Handy–Bessis bounds for the double well 0.5x¹⁰ − 0.5x⁶ − 6x²

A particle on the whole line has H = ½p² + V, with V = 0.5x¹⁰ − 0.5x⁶ − 6x² and ħ = m = 1. V has local minima of −7.09 at x ≈ ±1.17; a local maximum of 0 at x = 0. Bound the lowest level, E₀.

Bounds, including derived ones, are rounded outwards (lower ones down, upper ones up). Widths come from the printed numbers.

The lowest state has no node, so μₜ = ∫xᵗψ dx are the moments of a positive measure. For a test function h, (H − E)h = R with
  R = −0.5h″ + (0.5x¹⁰ − 0.5x⁶ − 6x² − E)h.
At E = E₀, ∫Rψ dx = 0. Taking h = xᵗ for even t gives
  0.5μₜ₊₁₀ − 0.5μₜ₊₆ − 6μₜ₊₂ − Eμₜ − 0.5t(t − 1)μₜ₋₂ = 0
With μ₀ = 1, in terms of E, μ₂, μ₄, μ₆ and μ₈,
  μ₁₀ = 2E + 12μ₂ + μ₆
  μ₁₂ = 2 + 2Eμ₂ + 12μ₄ + μ₈
  μ₁₄ = 2E + 24μ₂ + 2Eμ₄ + 13μ₆
  μ₁₆ = 2 + 2Eμ₂ + 42μ₄ + 2Eμ₆ + 13μ₈
  μ₁₈ = 26E + 168μ₂ + 2Eμ₄ + 81μ₆ + 2Eμ₈

Their Hankel matrix must be positive. For instance,
  μ₆μ₁₀ − μ₈² = 2Eμ₆ + 12μ₂μ₆ + μ₆² − μ₈² ≥ 0
  μ₈μ₁₂ − μ₁₀² = −4E² − 48Eμ₂ − 4Eμ₆ + 2μ₈ − 144μ₂² − 24μ₂μ₆ + 2Eμ₂μ₈ + 12μ₄μ₈ − μ₆² + μ₈² ≥ 0
Where that fails, some h has R > 0, which the integral above forbids at E₀. At E = −4,
  h = x⁸ − 3x⁶ − 5x⁴ + 15x² + 5.2
  h″ = 56x⁶ − 90x⁴ − 60x² + 30
  R = 0.5x¹⁸ − 1.5x¹⁶ − 3x¹⁴ + 9x¹² − 0.9x¹⁰ + 14.5x⁸ − 12.6x⁶ − 65x⁴ + 58.8x² + 5.8
R is positive, with minimum 0.46 at x ≈ ±1.14. As h > 0 too, the local energy E + R/h exceeds E, and E₀ > −4 (Barta).
At E = −2.1,
  h = x¹⁰ − 8x⁸ + 20x⁶ − 11x⁴ − 10x² − 4.4
  h″ = 90x⁸ − 448x⁶ + 600x⁴ − 132x² − 20
  R = 0.5x²⁰ − 4x¹⁸ + 9.5x¹⁶ − 1.5x¹⁴ − 21x¹² + 53.4x¹⁰ − 176.8x⁸ + 334.2x⁶ − 263.1x⁴ + 71.4x² + 0.76
R is positive, with minimum 0.76 at x ≈ ±0.852. Here h changes sign at x ≈ ±1.61. Kept only where h < 0, so that hR < 0, the test function is a trial state of energy below E, so E₀ < −2.1.
The table has the best bounds found as more moments are used, each with an exactly checked h. Diagonalization guides the search for E. The interval's width is relative to the first excitation energy, E₁ − E₀ ≈ 0.210.

moments up to | largest parity block | E₀ | width | seconds
x¹⁰ | 3 | ≥ −7.12 | — | 0.03
x¹² | 4 | ≥ −7.12 | — | 0.03
x¹⁴ | 4 | ≥ −6.94 | — | 0.02
x¹⁶ | 5 | [−4.43, 0.60] | 24 | 0.03
x²⁰ | 6 | [−3.50, −2.29] | 5.8 | 0.03
x²⁴ | 7 | [−2.81, −2.42] | 1.9 | 0.04
x²⁸ | 8 | [−2.78, −2.689] | 0.43 | 0.05
x³² | 9 | [−2.7123, −2.693] | 0.092 | 0.06
x⁴⁰ | 11 | [−2.70866, −2.7078] | 0.0041 | 0.09

Any positive factor may multiply both the measure and the test function, which changes the recursion. With moments up to x²⁸, and factors scaled to the diagonalized state's size:

factor | E₀ | width
exp(−0.1x²) | [−2.759, −2.684] | 0.36
exp(−0.3x²) | [−2.743, −2.669] | 0.35
exp(−0.7x²) | [−2.728, −2.64] | 0.42
exp(−0.05x⁴) | [−2.739, −2.685] | 0.26
exp(−0.1x⁴) | [−2.727, −2.682] | 0.21
exp(−0.3x⁴) | [−2.714, −2.699] | 0.071

With the factor exp(−0.3x⁴),
  R = −0.5h″ + 1.2x³h′ + (0.5x¹⁰ − 1.22x⁶ − 4.2x² − E)h
  0.5μₜ₊₁₀ − 1.22μₜ₊₆ + 0.6(2t − 7)μₜ₊₂ − Eμₜ − 0.5t(t − 1)μₜ₋₂ = 0
At E = −2.84,
  h = x¹⁰ − 5x⁸ + 5x⁶ − 0.8x⁴ + 13x² + 4.7
  h′ = 10x⁹ − 40x⁷ + 30x⁵ − 3.2x³ + 26x
  h″ = 90x⁸ − 280x⁶ + 150x⁴ − 9.6x² + 26
  R = 0.5x²⁰ − 2.5x¹⁸ + 1.28x¹⁶ + 5.7x¹⁴ + 8.2x¹² − 20.834x¹⁰ − 60.06x⁸ + 147.986x⁶ − 100.672x⁴ + 21.98x² + 0.348
R is positive, with minimum 0.32 at x ≈ ±1.23. Also h > 0, so E₀ > −2.84.
At E = −2.2,
  h = x⁶ − x⁴ − 3x² − 1.2
  h′ = 6x⁵ − 4x³ − 6x
  h″ = 30x⁴ − 12x² − 6
  R = 0.5x¹⁶ − 0.5x¹⁴ − 2.72x¹² + 0.62x¹⁰ + 6.66x⁸ + 3.064x⁶ − 11.8x⁴ + 4.44x² + 0.36
R is positive, with minimum 0.098 at x ≈ ±0.859. Here h changes sign at x ≈ ±1.56, so E₀ < −2.2.

moments up to | E₀ with this factor | width | seconds
x¹⁰ | ≥ −6.65 | — | 0.02
x¹² | [−4.31, 0.34] | 22 | 0.03
x¹⁴ | [−4.31, −1.45] | 14 | 0.03
x¹⁶ | [−4.31, −2.32] | 9.5 | 0.02
x²⁰ | [−2.81, −2.32] | 2.3 | 0.03
x²⁴ | [−2.78, −2.686] | 0.45 | 0.04
x²⁸ | [−2.714, −2.699] | 0.071 | 0.05
x³² | [−2.7097, −2.7073] | 0.011 | 0.07
x⁴⁰ | [−2.708548, −2.708478] | 3.3×10⁻⁴ | 0.1

Let E* be the lowest level for odd states. With test functions x exp(−0.3x⁴) h,
  R = −0.5h″ + (1.2x³ − x⁻¹)h′ + (0.5x¹⁰ − 1.22x⁶ − 3x² − E)h
  0.5μₜ₊₁₀ − 1.22μₜ₊₆ + 0.6(2t − 5)μₜ₊₂ − Eμₜ − 0.5t(t + 1)μₜ₋₂ = 0
  μ₁₀ = 2E + 6μ₂ + 2.44μ₆
  μ₁₂ = 6 + 2Eμ₂ + 1.2μ₄ + 2.44μ₈
  μ₁₄ = (3050E + 21650μ₂ + 1250Eμ₄ + 1471μ₆)/625
At E = −2.6,
  h = x¹⁰ − 4x⁸ + x⁶ + 15x² + 21.4
  h′ = 10x⁹ − 32x⁷ + 6x⁵ + 30x
  h″ = 90x⁸ − 224x⁶ + 30x⁴ + 30
  R = 0.5x²⁰ − 2x¹⁸ − 0.72x¹⁶ + 4.88x¹⁴ + 15.28x¹² − 13.1x¹⁰ − 79.5x⁸ + 120.492x⁶ − 30x⁴ − 25.2x² + 10.64
R is positive, with minimum 0.24 at x ≈ ±0.774. Also h > 0, so E* > −2.6.
At E = −2.4,
  h = x¹² − 10x¹⁰ + 33x⁸ − 40x⁶ + 34x⁴ − 49.5x² − 45.6
  h′ = 12x¹¹ − 100x⁹ + 264x⁷ − 240x⁵ + 136x³ − 99x
  h″ = 132x¹⁰ − 900x⁸ + 1848x⁶ − 1200x⁴ + 408x² − 99
  R = 0.5x²² − 5x²⁰ + 15.28x¹⁸ − 7.8x¹⁶ − 11.86x¹⁴ − 63.55x¹² + 51.52x¹⁰ + 521.59x⁸ − 1167.168x⁶ + 951.3x⁴ − 322x² + 39.06
R is positive, with minimum 0.75 at x ≈ ±0.572. Here h changes sign at x ≈ ±1.71, so E* < −2.4.
Moments up to x⁴⁰ put E* in [−2.498523, −2.498477], and E* − E₀ in [0.209955, 0.210071].